6 to 33 fermions held together by a power-law potential in two dimensions

N identical fermions move in the two-dimensional continuum at zero total momentum, with H = Σpᵢ²/2m + Σv(rᵢⱼ) over all pairs and v(r) = r^(3/2). Units are ħ = m = 1. They have two spin states. Bound the bottom E of the spectrum when these hold 3 + 3, 4 + 4, 10 + 10 or 17 + 16 particles.

Bounds are rounded outwards (lower ones down, upper ones up), with each boson energy in the summary rounded up. Gaps come from the printed numbers.

Pairs. At zero total momentum H is the sum over pairs of ap² + v with a = 2/N (Hall–Post), so an even pair is above that operator's lowest even level, and an odd pair above its lowest odd one. Even pairs outnumber odd ones by at most Σ(column − row) over the Young diagram whose columns are the spin populations.
Stars. H is also half the sum, over each choice of a central particle, of the others moving independently around it in ap² + v with a = 1/(N − 1) (Lévy-Leblond). They must fill its levels by Pauli's rule. Let Fₙ be the sum of the lowest n states; labels such as 1p count the levels within a partial wave. A spin state with n particles then contributes [(N − n)Fₙ + nFₙ₋₁]/2.
Upper bounds come from determinants of oscillator orbitals, the lowest being exp(−r²/2s), filled in the order x, y, xx, xy, …. With Q quanta, their internal kinetic energy is (Q + (N − 1))/2s, and their potential energy is a sum of Talmi integrals Iₖ, the means of v in the densities r²ᵏ exp(−r²/2s). As v is concave in r², any tangent α + λr² lies above it, and that solvable problem bounds E from the same side (envelope theory).

N = 3 + 3. At a = 1/3 the even and odd levels are at least 1.176 and 2.181. The diagram gives −3, so at least 9 of the 15 pairs are odd, and E ≥ 6 × 1.176 + 9 × 2.181 ≥ 26.68. At a = 1/5 the lowest states are at or above 0.945 (1s) and 1.752 (1p ×2), so E ≥ 3 F₃ + 3 F₂ = 3 × 4.449 + 3 × 2.697 ≥ 21.43. The determinant has Q = 4 and ⟨H⟩ = 4.5/s + 5I₀ + 8I₁ + 2I₂. At s = 0.355, I₀, I₁, … ≈ 0.7109, 1.244, 1.711, so ⟨H⟩ ≈ 12.68 + 16.93 and E ≤ 29.61. The tangent at r = 1.11 has α ≈ 0.2924 and λ ≈ 0.7119, so E ≤ 15α + 9√(12λ) ≤ 30.70.

N = 4 + 4. At a = 1/4 the even and odd levels are at least 1.040 and 1.928. The diagram gives −8, so at least 18 of the 28 pairs are odd, and E ≥ 10 × 1.040 + 18 × 1.928 ≥ 45.10. At a = 1/7 the lowest states are at or above 0.818 (1s), 1.517 (1p ×2) and 2.120 (2s), so E ≥ 4 F₄ + 4 F₃ = 4 × 5.972 + 4 × 3.852 ≥ 39.29. The determinant has Q = 8 and ⟨H⟩ = 7.5/s + (489/64)I₀ + (255/16)I₁ − (37/32)I₂ + (63/16)I₃ + (105/64)I₄. At s = 0.309, I₀, I₁, … ≈ 0.6406, 1.121, 1.541, 1.927, 2.288, so ⟨H⟩ ≈ 24.272 + 32.320 and E ≤ 56.60. The tangent at r = 1.13 has α ≈ 0.3003 and λ ≈ 0.7055, so E ≤ 28α + 15√(16λ) ≤ 58.81.

N = 10 + 10. At a = 1/10 the even and odd levels are at least 0.702 and 1.302. The diagram gives −80, so at least 135 of the 190 pairs are odd, and E ≥ 55 × 0.702 + 135 × 1.302 ≥ 214.3. At a = 1/19 the lowest states are at or above 0.533 (1s), 0.989 (1p ×2), 1.382 (2s), 1.411 (1d ×2), 1.778 (2p ×2) and 1.814 (1f ×2), so E ≥ 10 F₁₀ + 10 F₉ = 10 × 13.899 + 10 × 12.085 ≥ 259.8. The determinant has Q = 40 and ⟨H⟩ ≈ 29.5/s + 699.46 s^(3/4). At s = 0.193, ⟨H⟩ ≈ 152.85 + 203.67 and E ≤ 356.6. The tangent at r = 1.08 has α ≈ 0.2806 and λ ≈ 0.7217, so E ≤ 190α + 59√(40λ) ≤ 370.4.

N = 17 + 16. At a = 2/33 the even and odd levels are at least 0.566 and 1.050. The diagram gives −240, so at least 384 of the 528 pairs are odd, and E ≥ 144 × 0.566 + 384 × 1.050 ≥ 484.7. At a = 1/32 the lowest states are at or above 0.426 (1s), 0.791 (1p ×2), 1.105 (2s), 1.129 (1d ×2), 1.422 (2p ×2), 1.451 (1f ×2), 1.715 (3s), 1.730 (2d ×2), 1.761 (1g ×2) and 2.009 (3p ×2), so E ≥ 8 F₁₇ + 17 F₁₆ + 8 F₁₅ = 8 × 23.832 + 17 × 21.823 + 8 × 19.814 ≥ 720.1. The determinant has Q = 95 and ⟨H⟩ ≈ 63.5/s + 2330.9 s^(3/4). At s = 0.15, ⟨H⟩ ≈ 423.33 + 561.81 and E ≤ 985.2. The tangent at r = 1.07 has α ≈ 0.2767 and λ ≈ 0.7251, so E ≤ 528α + 127√(66λ) ≤ 1024.7.

Summary. The first bound puts every pair in the even level. The gap is between the best lower bound and the upper one, relative to the trial state's kinetic energy.
N | no Pauli rule | parity | stars | upper bound | gap
3 + 3 | 17.64 | 26.68 | 21.43 | 29.61 | 23% (parity)
4 + 4 | 29.12 | 45.10 | 39.29 | 56.60 | 47% (parity)
10 + 10 | 133.3 | 214.3 | 259.8 | 356.6 | 63% (stars)
17 + 16 | 298.8 | 484.7 | 720.1 | 985.2 | 63% (stars)
Subtracting the energy of a Gaussian state of as many bosons proves that antisymmetry costs at least 26.68 − 17.68 = 9.00 for N = 6, 45.10 − 29.16 = 15.94 for N = 8, 259.8 − 133.7 = 126.1 for N = 20 and 720.1 − 299.6 = 420.5 for N = 33.